Two-electron density-matrix bounds for HNCHS, (9e, 7o)

The model geometry is planar Cs, with these bond lengths in Å: C–N 1.27; C–S 1.74; N–H1 1.02; C–H2 1.10. Angles: S–C–N 125°, H2–C–N 119°, H1–N–C 114°. Dihedral: S–C–N–H1 0°. H is the Coulomb Hamiltonian of 9 electrons in the 7 natural orbitals of a ²A″ CASSCF/cc-pVDZ solution, with 11 inner orbitals (10 a′, 1 a″) kept full. This finite model is defined by its integrals in double precision, and its lower bounds say nothing about the continuum.

Orbitals (Cs labels; main atomic weights):
1 (a′): mainly s; S 3s 84%
2 (a′): on N; N 2p 70%, N 2s 11%
3 (a′): σ(C–S); S 3p 54%, C 2p 31%
4 (a″): π(C–N, C–S); C 2p 47%, N 2p 42%
5 (a″): π on S; S 3p 81%, N 2p 19%
6 (a″): π*(C–N, C–S); C 2p 52%, N 2p 39%
7 (a′): σ*(C–S); S 3p 40%, C 2p 26%, C 2s 20%

The determinant Φ with occupations |2222100⟩ and unpaired spins up lies at −490.9591 hartree. E is H's lowest doublet eigenvalue, in millihartree (mEh) from there, and −E will be called the correlation energy. How closely does each positivity condition bound E, and what does it forbid?

Energy bounds are rounded outwards (lower ones down, upper ones up). The gaps and percentages that follow come from the printed numbers, and are rounded down where marked ≥.

⟨H⟩ is linear in the one- and two-electron density matrices (the moments), so its minimum under conditions that every state obeys is a lower bound, here certified in interval arithmetic. The minimizing moments are called the optimum. With annihilators a, occupations n = a†a and their total N, ⟨B†B⟩ ≥ 0 for any linear combination B of monomials aa (D), a†a† (Q) or a†a (G). For aaa (T1) or a†aa (T2), the three-electron terms cancel in ⟨B†B + BB†⟩ ≥ 0. With S_z = S = 1/2, the sum rules are ⟨X(N↑ − 5)⟩ = ⟨X(N↓ − 4)⟩ = ⟨XS₊⟩ = 0 for X = 1 or a†a. They fix 10 ↑↑, 20 ↑↓ and 6 ↓↓ electron pairs, and 1, 6 and 3 hole pairs. The 903 distinct moments fill blocks of these sizes.
operators | A′ | A″
D, Q, ΔS_z = 0 | 25 | 24
D, Q, ΔS_z = ±1 | 9 | 12
G, ΔS_z = 0 | 50 | 48
G, ΔS_z = ±1 | 25 | 24
T1, ΔS_z = ±1/2 | 72 | 75
T1, ΔS_z = ±3/2 | 16 | 19
T2, ΔS_z = ±1/2 | 244 | 246
T2, ΔS_z = ±3/2 | 72 | 75

H couples Φ by V = 124 mEh to a function with occupations |2220120⟩ that lies Δ = 776 above it, so those two alone reach about Δ/2 − √(V² + Δ²/4) = −19. Full CI (242 ²A″ functions) gives a state Ψ with the leading weights |2222100⟩ 0.921, |2220120⟩ 0.024, |2221110⟩ 0.024, |2202102⟩ 0.0079, |2220210⟩ 0.0037, |2211111⟩ 0.0034 and occupations 1.997, 1.993, 1.975, 1.907, 1.003, 0.094, 0.032. Ψ proves E ≤ −70.2591 and is numerically exact, so a lower bound's gap to that is its own slack. Among cheaper upper bounds, CISD (70 functions) gives −67.7, CISDT (171 functions) gives −69.39 and CISDTQ (233 functions) gives −70.2586, with excitations counted by orbital occupations.

In the ladder, Pauli caps each spin orbital at one electron. An eigenvalue is the least value of a condition's mean square over B with coefficients of norm 1, and the last column has those below −10⁻⁵ of the next two conditions, at each optimum.
conditions | E ≥ | gap | gap over −E | seconds | eigenvalues
D | −5600 | 5529.7409 | 7870% | 1 | Q −3.5, G −16
D+Pauli | −4120 | 4049.7409 | 5764% | 0.7 | Q −1.0, G −6.2
DQ | −240.6 | 170.3409 | 242% | 0.9 | G −0.50, T1 −0.24
DG | −89.65 | 19.3909 | 28% | 1.3 | Q −0.039, T1 −0.031
DQG | −77.49 | 7.2309 | 10% | 1.6 | T1 −0.0064, T2 −0.0098
DQG+T1 | −74.00 | 3.7409 | 5.3% | 2.6 | T2 −0.0040
DQG+T2 | −70.4581 | 0.1990 | 0.28% | 10 | –
DQG+T1+T2 | −70.4581 | 0.1990 | 0.28% | 14 | –

D alone lets orbital 2 [on N] hold 4.47 electrons, and Pauli closes 27% of the D gap.

The D+Pauli optimum violates Q, for example on orbitals 2 [on N] and 3 [σ(C–S)]. For B = a†₂↑a†₃↑, B†B = (1−n₂↑)(1−n₃↑) = 1 − n₂↑ − n₃↑ + n₂↑n₃↑ has the rounded mean 0.000 in Ψ, but −0.830 in that optimum. In all, Q closes 96% of the D+Pauli gap. Imposing this inequality alone gains next to nothing. All of Q on these 2 orbitals gives E ≥ −3986, or 3.5% of the gain from Q.

The DQ optimum violates G, for example on orbitals 6 [π*(C–N, C–S)] and 7 [σ*(C–S)]. For B = a†₆↑a₇↓, B†B = (1−n₆↑)n₇↓ = n₇↓ − n₆↑n₇↓ has the mean 0.011 in Ψ, but −0.070 in that optimum. In all, G closes 96% of the DQ gap. Imposing this inequality alone gives E ≥ −237.6, or 1.8% of the gain from G. All of G on these 2 orbitals gives E ≥ −236.2, or 2.7% of that gain.

The DG optimum violates Q, for example on orbital 2 [on N]. For B = a†₂↑a†₂↓, B†B = (1−n₂↑)(1−n₂↓) = 1 − n₂↑ − n₂↓ + n₂↑n₂↓ has the mean 0.001 in Ψ, but −0.007 in that optimum. In all, Q closes 63% of the DG gap. Imposing this inequality alone gives E ≥ −89.37, or 2.3% of the gain from Q.

The DQG optimum violates T1, for example on orbitals 4 [π(C–N, C–S)], 5 [π on S] and 6 [π*(C–N, C–S)]. For B = a₆↓a₅↓a₄↓ (braces are anticommutators), {B†, B} = n₄↓n₅↓n₆↓ + (1−n₄↓)(1−n₅↓)(1−n₆↓) = 1 − n₄↓ − n₅↓ − n₆↓ + n₄↓n₅↓ + n₄↓n₆↓ + n₅↓n₆↓ has the mean 0.0008 in Ψ, but −0.0018 in that optimum. In all, T1 closes 48% of the DQG gap. Imposing this inequality alone gives E ≥ −77.46, or 0.9% of the gain from T1. All of T1 on these 3 orbitals gives E ≥ −77.46, or 0.9% of that gain.

The DQG optimum violates T2, for example on orbitals 2 [on N], 3 [σ(C–S)], 5 [π on S], 6 [π*(C–N, C–S)] and 7 [σ*(C–S)]. Take B₁ = a†₅↑a₃↓a₂↓ and B₂ = a†₆↑a₇↓a₃↓.
rounded mean of | Ψ | DQG
{B₁†, B₁} = n₂↓n₃↓(1−n₅↑) + (1−n₂↓)(1−n₃↓)n₅↑ = n₅↑ + n₂↓n₃↓ − n₂↓n₅↑ − n₃↓n₅↑ | 0.0207 | 0.0244
{B₂†, B₂} = n₃↓(1−n₆↑)n₇↓ + (1−n₃↓)n₆↑(1−n₇↓) | 0.0020 | 0.0001
{B₁†, B₂} = −[n₃↓ + (1−n₃↓)]a†₂↓a†₆↑a₇↓a₅↑ = −a†₂↓a†₆↑a₇↓a₅↑ | 0.0038 | 0.0068
In the last column the cross term's size exceeds the Cauchy–Schwarz limit √(0.0244×0.0001) = 0.0016. For B = B₁ − 3B₂, ⟨B†B + BB†⟩ = 0.0244 + 9×0.0001 − 6×0.0068 = −0.0155, against 0.0159 in Ψ. In all, T2 closes 97% of the DQG gap. Imposing this 2×2 block alone gives E ≥ −77.47, or 0.3% of the gain from T2. All of T2 on these 5 orbitals gives E ≥ −76.62, or 12% of that gain.

The DQG+T1 optimum violates T2, for example on orbitals 2 [on N], 3 [σ(C–S)], 4 [π(C–N, C–S)], 5 [π on S], 6 [π*(C–N, C–S)] and 7 [σ*(C–S)]. Take B₁ = a†₄↑a₃↓a₂↓, B₂ = a†₅↑a₃↓a₂↓ and B₃ = a†₆↑a₇↓a₃↓.
rounded mean of | Ψ | DQG+T1
{B₁†, B₁} = n₂↓n₃↓(1−n₄↑) + (1−n₂↓)(1−n₃↓)n₄↑ = n₄↑ + n₂↓n₃↓ − n₂↓n₄↑ − n₃↓n₄↑ | 0.032689 | 0.032653
{B₂†, B₂} = n₂↓n₃↓(1−n₅↑) + (1−n₂↓)(1−n₃↓)n₅↑ | 0.020719 | 0.021196
{B₃†, B₃} = n₃↓(1−n₆↑)n₇↓ + (1−n₃↓)n₆↑(1−n₇↓) | 0.002036 | 0.001755
{B₁†, B₂} = −[n₂↓n₃↓ − (1−n₂↓)(1−n₃↓)]a†₅↑a₄↑ = (1 − n₂↓ − n₃↓)a†₅↑a₄↑ | 0.014610 | 0.014091
{B₁†, B₃} = −[n₃↓ + (1−n₃↓)]a†₂↓a†₆↑a₇↓a₄↑ = −a†₂↓a†₆↑a₇↓a₄↑ | 0.004568 | 0.006372
{B₂†, B₃} = −[n₃↓ + (1−n₃↓)]a†₂↓a†₆↑a₇↓a₅↑ = −a†₂↓a†₆↑a₇↓a₅↑ | 0.003762 | 0.005669
For B = B₁ + 2B₂ − 9B₃, the last column gives ⟨B†B + BB†⟩ = 0.032653 + 4×0.021196 + 81×0.001755 + 4×0.014091 − 18×0.006372 − 36×0.005669 = −0.002824, against 0.121265 in Ψ. In all, T2 closes 95% of the DQG+T1 gap. Imposing this 3×3 block alone gains next to nothing. All of T2 on these 6 orbitals gives E ≥ −72.55, or 41% of the gain from T2.

The optima's moments, here and above, are uncertified. In this selection, n with no arrow counts both spins, and S is an orbital's spin.
rounded mean of | Ψ | DQG+T1+T2 | DQG+T1 | DQG | DQ
n₁ | 1.997 | 1.997 | 1.995 | 1.994 | 1.900
n₂ | 1.993 | 1.993 | 1.986 | 1.984 | 1.712
n₃ | 1.975 | 1.974 | 1.970 | 1.966 | 1.721
n₄ | 1.907 | 1.906 | 1.905 | 1.905 | 1.751
n₅ | 1.003 | 1.003 | 1.010 | 1.011 | 1.362
n₆ | 0.094 | 0.095 | 0.100 | 0.103 | 0.334
n₇ | 0.032 | 0.032 | 0.035 | 0.037 | 0.220
a†₆↑a†₆↓a₄↓a₄↑ | −0.151 | −0.151 | −0.152 | −0.154 | −0.200
a†₇↑a†₇↓a₃↓a₃↑ | −0.091 | −0.092 | −0.094 | −0.103 | −0.222
a†₆↑a†₆↓a₂↓a₂↑ | −0.028 | −0.028 | −0.034 | −0.033 | −0.034
S₅·S₆ | −0.013 | −0.013 | −0.014 | −0.014 | −0.068
S₄·S₅ | −0.011 | −0.012 | −0.012 | −0.014 | −0.024

So −70.4581 ≤ E ≤ −70.2591. CISD provably holds at least 67.7/77.49 ≥ 87.3% of the correlation energy by DQG, and 67.7/70.4581 ≥ 96.0% by DQG+T1+T2.